Ising model on the Shastry–Sutherland lattice, with J₁, J₂, J₃, J₄ and J₆

The infinite Shastry–Sutherland lattice has sites (1,−2), (−2,−1), (2,1), (−1,2), repeated with periods (6,0) and (0,6), with metric R² = x² + y². Each site has a spin σ = ±1, and H = Σ J σᵢσⱼ, counting each pair once, with couplings labelled by symmetry class.

class | R² | example | pairs per site
1 | 8 | (4,−1) to (2,1) | 1/2
2 | 10 | (2,1) to (−1,2) | 2
3 | 20 | (−2,−1) to (2,1) | 1
4 | 32 | (1,−2) to (5,2) | 1/2
6 | 36 | (−4,1) to (2,1) | 2

Bound the ground-state energy per site, E₀, for (J₁, J₂, J₃, J₄, J₆) = (−3, 2, 1, 1, 1), (6, 5, 1, −1, 1), (5, −3, 1, −1, 1), (6, 3, 2, −1, 1), (10, −6, 4, −4, 1), (20, −18, 5, −5, 2), (8, 6, 3, 1, 1) and (3, 1, −1, 1, 1).

With spatial averages C = ⟨σᵢσⱼ⟩, the energy per site is E = (1/2)J₁C₁ + 2J₂C₂ + J₃C₃ + (1/2)J₄C₄ + 2J₆C₆. An inequality that holds in every state of a small cluster can be averaged over all the cluster's symmetry images. That makes it a linear constraint on these moments in any configuration, periodic or not. Below, a, b, c, … are the values on a cluster's sites, in order, and brackets give the classes of their pairs. Each step adds a constraint that the last optimum violates, and minimizes E again. The steps were picked from a wider search, with the final certificate known.

For (−3, 2, 1, 1, 1), E = −(3/2)C₁ + 4C₂ + C₃ + (1/2)C₄ + 2C₆. Term by term, E ≥ −9 at the moments (C₁, C₂, C₃, C₄, C₆) = (1, −1, −1, −1, −1).
On the triangle a (1,−2), b (2,1), c (1,4) [ab, bc in class 2; ac in 6], ⟨(a+b+c)²⟩ = 3 + 4C₂ + 2C₆ ≥ 1, as the sum is odd, so L₁ = 1 + 2C₂ + C₆ ≥ 0. It was −2 at the last optimum; now linear programming gives E ≥ −5 at (1, −1, −1, −1, 1).
On the triangle a (1,−2), b (−1,2), c (1,4) [bc in 1; ab in 3; ac in 6], (a+b−c)² ≥ 1 gives L₂ = 1 − C₁ + C₃ − C₆ ≥ 0. It was −2, but (1, 0, −1, −1, −1) still reaches −5.
On (1,−2), (−1,2), (5,2) [ab in 3; ac in 4; bc in 6], (a+b+c)² ≥ 1 gives L₃ = 1 + C₃ + C₄ + C₆ ≥ 0. It was −2; now E ≥ −4 at (1, −1/2, 0, −1, 0).
The certificate is E + 4 = 2L₁ + (1/2)L₂ + (1/2)L₃ + (1 − C₁), in which no term is negative. From above, a search of periodic cells suggests σ = −1 only where x + y ≡ 1 mod 4 (8-site cell). Per cell 0 of 4, 8 of 16, 8 of 8, 0 of 4 and 16 of 16 pairs are antiparallel, and the moments are (1, 0, −1, 1, −1), so E₀ = −4.
Relative to the ordering energy (a uniformly random configuration’s energy minus this one’s), 4, the gap went 125%, 25%, 25%, 0, and dropping one constraint reopens it to 100% (L₁), 25% (L₂) or 25% (L₃). The simpler choice of σ = −1 only where x ≡ 0 mod 2 (4-site cell) has moments (1, −1, 1, 1, 1), so the certificate's nonzero term is L₃ = 4, and it lies (1/2)·4 = 2 above the lower bound.

For (6, 5, 1, −1, 1), E = 3C₁ + 10C₂ + C₃ − (1/2)C₄ + 2C₆. With L₁ to L₃, E ≥ −25/2 at (−1, −1, −1, 1, 1).
On (2,1), (−1,2), (1,4) [bc in 1; ab, ac in 2], (a+b+c)² ≥ 1 gives L₄ = 1 + C₁ + 2C₂ ≥ 0. It was −2; now E ≥ −13/2 at (−1, 0, −1, 1, −1).
On the sites of L₂, (a+b+c)² ≥ 1 gives L₅ = 1 + C₁ + C₃ + C₆ ≥ 0. It was −2, but (0, −1/2, −1, 1, 0) still reaches −13/2.
On (1,−2), (2,1), (−1,2) [ab, bc in 2; ac in 3], (a+b+c)² ≥ 1 gives L₆ = 1 + 2C₂ + C₃ ≥ 0. It was −1; now E ≥ −35/6 at (−1/3, −1/3, −1/3, 1, −1/3).
On (4,−1), (−1,2), (1,4) [bc in 1; ab, ac in a further class 5, with R² = 34], (b+c−a)² ≥ 1 gives 1 + C₁ − 2C₅ ≥ 0. On a (1,−2), b (−2,−1), c (2,1), d (−1,2), e (1,4) [de in 1; ab, ac, bd, cd, ce in 2; ad, bc in 3; be in 5; ae in 6], ⟨(a+b+c+d+e)²⟩ = 5 + 2C₁ + 10C₂ + 4C₃ + 2C₆ + 2C₅ ≥ 1, so 2 + C₁ + 5C₂ + 2C₃ + C₆ + C₅ ≥ 0. Adding these two with weights 1 and 2 cancels C₅ and leaves L₇ = 5 + 3C₁ + 10C₂ + 4C₃ + 2C₆ ≥ 0. It was −4/3; now E ≥ −11/2 at (−1/2, −1/4, 0, 1, −1/2).
The certificate is E + 11/2 = (3/2)L₁ + (9/4)L₄ + (1/4)L₇ + (1/2)(1 − C₄). Take σ = −1 only where x − y ≡ 1, 3 mod 8 (16-site cell). Per cell 4 of 8, 24 of 32, 8 of 16, 0 of 8 and 16 of 32 pairs are antiparallel, and the moments are (0, −1/2, 0, 1, 0), so E₀ = −11/2.
Relative to the ordering energy, 11/2, the gap went 127%, 18%, 18%, 6.1%, 0, and dropping one constraint reopens it to 55% (L₁), 55% (L₄) or 6.1% (L₇). The simpler choice of σ = −1 only where y ≡ 1, 5, 8, 10 mod 12 (8-site cell) has moments (0, −1/2, 0, 0, 0), so the certificate's nonzero term is 1 − C₄ = 1, and it lies (1/2)·1 = 1/2 above the lower bound.

For (5, −3, 1, −1, 1), E = (5/2)C₁ − 6C₂ + C₃ − (1/2)C₄ + 2C₆. With L₁ to L₇, E ≥ −10 at (−1, 1, 1, 1, −1).
On the sites of L₄, (b+c−a)² ≥ 1 gives L₈ = 1 + C₁ − 2C₂ ≥ 0. It was −2; now E ≥ −7 at (1, 1, −1, 1, −1).
On the sites of L₁, (a−b+c)² ≥ 1 gives L₉ = 1 − 2C₂ + C₆ ≥ 0. It was −2; now E ≥ −9/2 at (0, 1/2, −1, 1, 0).
On the sites of L₆, (a−b+c)² ≥ 1 gives L₁₀ = 1 − 2C₂ + C₃ ≥ 0. It was −1; now E ≥ −13/3 at (−1/3, 1/3, −1/3, 1, −1/3).
On (1,−2), (−4,1), (1,4) [ab, bc in 5; ac in 6], (a+b+c)² ≥ 1 gives 1 + C₆ + 2C₅ ≥ 0. On a (1,−2), b (−2,−1), c (2,1), d (−1,2), e (1,4) [de in 1; ab, ac, bd, cd, ce in 2; ad, bc in 3; be in 5; ae in 6], ⟨(a−b−c+d+e)²⟩ = 5 + 2C₁ − 10C₂ + 4C₃ + 2C₆ − 2C₅ ≥ 1, so 2 + C₁ − 5C₂ + 2C₃ + C₆ − C₅ ≥ 0. Adding these two with weights 1 and 2 cancels C₅ and leaves L₁₁ = 5 + 2C₁ − 10C₂ + 4C₃ + 3C₆ ≥ 0. It was −4/3; now E ≥ −17/4 at (−1/2, 1/4, 0, 1, −1/2).
On the sites of L₃, (b+c−a)² ≥ 1 gives L₁₂ = 1 − C₃ − C₄ + C₆ ≥ 0. It was −1/2; now E ≥ −4 at (−1/2, 1/4, 0, 1/2, −1/2).
The certificate is E + 4 = (1/2)L₅ + (3/2)L₈ + (1/4)L₉ + (1/4)L₁₁ + (1/2)L₁₂. Take σ = −1 only where 2x + 3y ≡ 1, 5, 7, 11, 14, 16, 20, 22 mod 24 (16-site cell). Per cell 6 of 8, 12 of 32, 8 of 16, 2 of 8 and 24 of 32 pairs are antiparallel, which matches the optimum, so E₀ = −4.
Relative to the ordering energy, 4, the gap went 150%, 75%, 13%, 8.3%, 6.3%, 0, and dropping one constraint reopens it to 13% (L₅), 50% (L₈), 3.6% (L₉), 8.3% (L₁₁) or 6.3% (L₁₂). For general couplings the multipliers are (J₁ + 2J₂ + J₄ + 4J₆)/4 on L₅, (3J₁ − 2J₂ − 4J₃ + J₄ − 4J₆)/8 on L₈, (13J₄ + 28J₆ − J₁ − 2J₂ − 12J₃)/16 on L₉, (4J₃ − J₁ − 2J₂ − 3J₄ − 4J₆)/16 on L₁₁ and −J₄/2 on L₁₂. Varying J₂ alone, the proof holds for −4 ≤ J₂ ≤ −1. Below −4 the structure is beaten by σ = −1 only where 3x + y ≡ 1, 3 mod 8 (16-site cell), with moments (0, 1/2, 0, 1, 0). Above −1 it is beaten by σ = −1 only where 3x − y ≡ 1, 11 mod 12 (8-site cell), with moments (−1, 0, 1, −1, −1).

For (6, 3, 2, −1, 1), E = 3C₁ + 6C₂ + 2C₃ − (1/2)C₄ + 2C₆. With L₁ to L₁₂, E ≥ −43/10 at (−3/5, −1/5, −1/5, 1, −1/5).
The certificate is E + 43/10 = L₄ + (4/5)L₅ + (2/5)L₇ + (2/5)L₁₂ + (1/10)(1 − C₄). Take σ = −1 only where 4x + 3y ≡ 1, 2, 4, 5, 8, 10, 13, 14, 16, 17 mod 30 (20-site cell). Per cell 8 of 10, 24 of 40, 12 of 20, 0 of 10 and 24 of 40 pairs are antiparallel, which matches the optimum, so E₀ = −43/10.
Relative to the ordering energy, 43/10, dropping one constraint reopens the gap to 11% (L₄), 16% (L₅), 12% (L₇) or 4.7% (L₁₂). As C₃ = −1/5 − (1/2)L₄ + (1/5)L₅ + (1/10)L₇ − (2/5)L₁₂ + (2/5)(1 − C₄), any configuration within ε of E₀ has −1/5 − ε ≤ C₃ ≤ −1/5 + 4ε.

For (10, −6, 4, −4, 1), E = 5C₁ − 12C₂ + 4C₃ − 2C₄ + 2C₆. With L₁ to L₁₂, E ≥ −47/5 at (−3/5, 1/5, −3/5, 1, 1/5).
On (4,−1), (−1,2), (1,4) [bc in 1; ab, ac in 5], (a+b+c)² ≥ 1 gives 1 + C₁ + 2C₅ ≥ 0. On a (1,−2), b (−2,−1), c (2,1), d (−1,2), e (1,4) [de in 1; ab, ac, bd, cd, ce in 2; ad, bc in 3; be in 5; ae in 6], ⟨(a−b−c+d+e)²⟩ = 5 + 2C₁ − 10C₂ + 4C₃ + 2C₆ − 2C₅ ≥ 1, so 2 + C₁ − 5C₂ + 2C₃ + C₆ − C₅ ≥ 0. Adding these two with weights 1 and 2 cancels C₅ and leaves L₁₃ = 5 + 3C₁ − 10C₂ + 4C₃ + 2C₆ ≥ 0. It was −4/5; now E ≥ −9 at (−1, 0, −1, 1, 1).
On the sites of L₃, (a+b−c)² ≥ 1 gives L₁₄ = 1 + C₃ − C₄ − C₆ ≥ 0. It was −2; now E ≥ −43/5 at (−3/5, 1/5, −1/5, 1, −1/5).
The certificate is E + 43/5 = (3/5)L₅ + 2L₈ + (4/5)L₁₃ + (1/5)L₁₄ + (9/5)(1 − C₄). Take σ = +1 only where 4x + 3y ≡ 1, 5, 8, 10, 14, 16, 19, 23 mod 30 (20-site cell). Per cell 8 of 10, 16 of 40, 12 of 20, 0 of 10 and 24 of 40 pairs are antiparallel, which matches the optimum, so E₀ = −43/5.
Relative to the ordering energy, 43/5, the gap went 9.3%, 4.7%, 0, and dropping one constraint reopens it to 4.7% (L₅), 23% (L₈), 2.9% (L₁₃) or 4.7% (L₁₄). For general couplings the multipliers are (3J₁ + 6J₂ + 2J₃ + 4J₆)/10 on L₅, (J₁ − J₃ − 2J₆)/2 on L₈, (J₃ + 2J₆ − J₁ − 2J₂)/10 on L₁₃, (J₁ + 2J₂ + 4J₃ − 12J₆)/10 on L₁₄ and (12J₆ − J₁ − 2J₂ − 4J₃ − 5J₄)/10 on (1 − C₄). Varying J₄ alone, the proof holds for J₄ ≤ −2/5. Above −2/5 the structure is beaten by σ = −1 only where x ≡ 1 mod 3 (4-site cell), with moments (−1, 0, −1, −1, 1).

For (20, −18, 5, −5, 2), E = 10C₁ − 36C₂ + 5C₃ − (5/2)C₄ + 4C₆. With L₁ to L₁₄, E ≥ −41/2 at (0, 1/2, 0, 1, 0).
The certificate is E + 41/2 = (19/2)L₈ + (13/4)L₉ + 4L₁₀ + (1/4)L₁₁ + (5/2)(1 − C₄). Take σ = −1 only where 3x + y ≡ 1, 3 mod 8 (16-site cell). Per cell 4 of 8, 8 of 32, 8 of 16, 0 of 8 and 16 of 32 pairs are antiparallel, which matches the optimum, so E₀ = −41/2.
Relative to the ordering energy, 41/2, dropping one constraint reopens the gap to 60% (L₈), 4.9% (L₉) or 3.7% (L₁₀). Dropping just L₁₁ costs nothing. As C₁ = (1/2)L₈ − (3/4)L₉ − L₁₀ + (1/4)L₁₁, any configuration within ε of E₀ has −(1/4)ε ≤ C₁ ≤ ε.

For (8, 6, 3, 1, 1), E = 4C₁ + 12C₂ + 3C₃ + (1/2)C₄ + 2C₆. With L₁ to L₁₄, E ≥ −13/2 at (0, −1/2, 0, −1, 0).
On a (1,−2), b (2,1), c (−1,2), d (5,2), e (1,4) [ce in 1; ab, bc, bd, be in 2; ac, de in 3; ad in 4; ae, cd in 6], ⟨(a+b+c+d+e)²⟩ = 5 + 2C₁ + 8C₂ + 4C₃ + 2C₄ + 4C₆ ≥ 1, so L₁₅ = 2 + C₁ + 4C₂ + 2C₃ + C₄ + 2C₆ ≥ 0. It was −1; now E ≥ −6 at (0, −1/2, 0, 0, 0).
The certificate is E + 6 = (1/4)L₁ + (19/8)L₄ + (1/2)L₆ + (3/8)L₇ + (1/2)L₁₅. Take σ = −1 only where y ≡ 1, 5, 8, 10 mod 12 (8-site cell). Per cell 2 of 4, 12 of 16, 4 of 8, 2 of 4 and 8 of 16 pairs are antiparallel, which matches the optimum, so E₀ = −6.
Relative to the ordering energy, 6, the gap went 8.3%, 0, and dropping one constraint reopens it to 2.8% (L₁), 52% (L₄), 4.2% (L₆), 8.3% (L₇) or 8.3% (L₁₅). For general couplings the multipliers are (2J₂ + 4J₆ − J₁ − 2J₃ − J₄)/4 on L₁, (J₁ + 6J₂ − 6J₃ + 5J₄ − 12J₆)/8 on L₄, (2J₂ + J₄ − J₁ − 4J₆)/2 on L₆, (J₁ − 2J₂ + 2J₃ − 3J₄ + 4J₆)/8 on L₇ and J₄/2 on L₁₅. Varying J₂ alone, the proof holds for 11/2 ≤ J₂ ≤ 15/2. Below 11/2 the structure is beaten by σ = −1 only where x ≡ 1 mod 3 (4-site cell), with moments (−1, 0, −1, −1, 1).

For (3, 1, −1, 1, 1), E = (3/2)C₁ + 2C₂ − C₃ + (1/2)C₄ + 2C₆. With L₁ to L₁₅, E ≥ −5 at (−1, 0, 1, −1, −1).
The certificate is E + 5 = L₁ + (3/2)(1 + C₁) + (1 − C₃) + (1/2)(1 + C₄) + (1 + C₆). Take σ = −1 only where 3x − y ≡ 1, 11 mod 12 (8-site cell). Per cell 4 of 4, 8 of 16, 0 of 8, 4 of 4 and 16 of 16 pairs are antiparallel, which matches the optimum, so E₀ = −5.
The simpler choice of σ = −1 only where x ≡ 1 mod 3 (4-site cell) has moments (−1, 0, −1, −1, 1), so the certificate's nonzero terms are L₁ = 2, 1 − C₃ = 2 and 1 + C₆ = 2, and it lies 2 + 2 + 2 = 6 above the lower bound.

The searches whose results were kept took 0.6 s.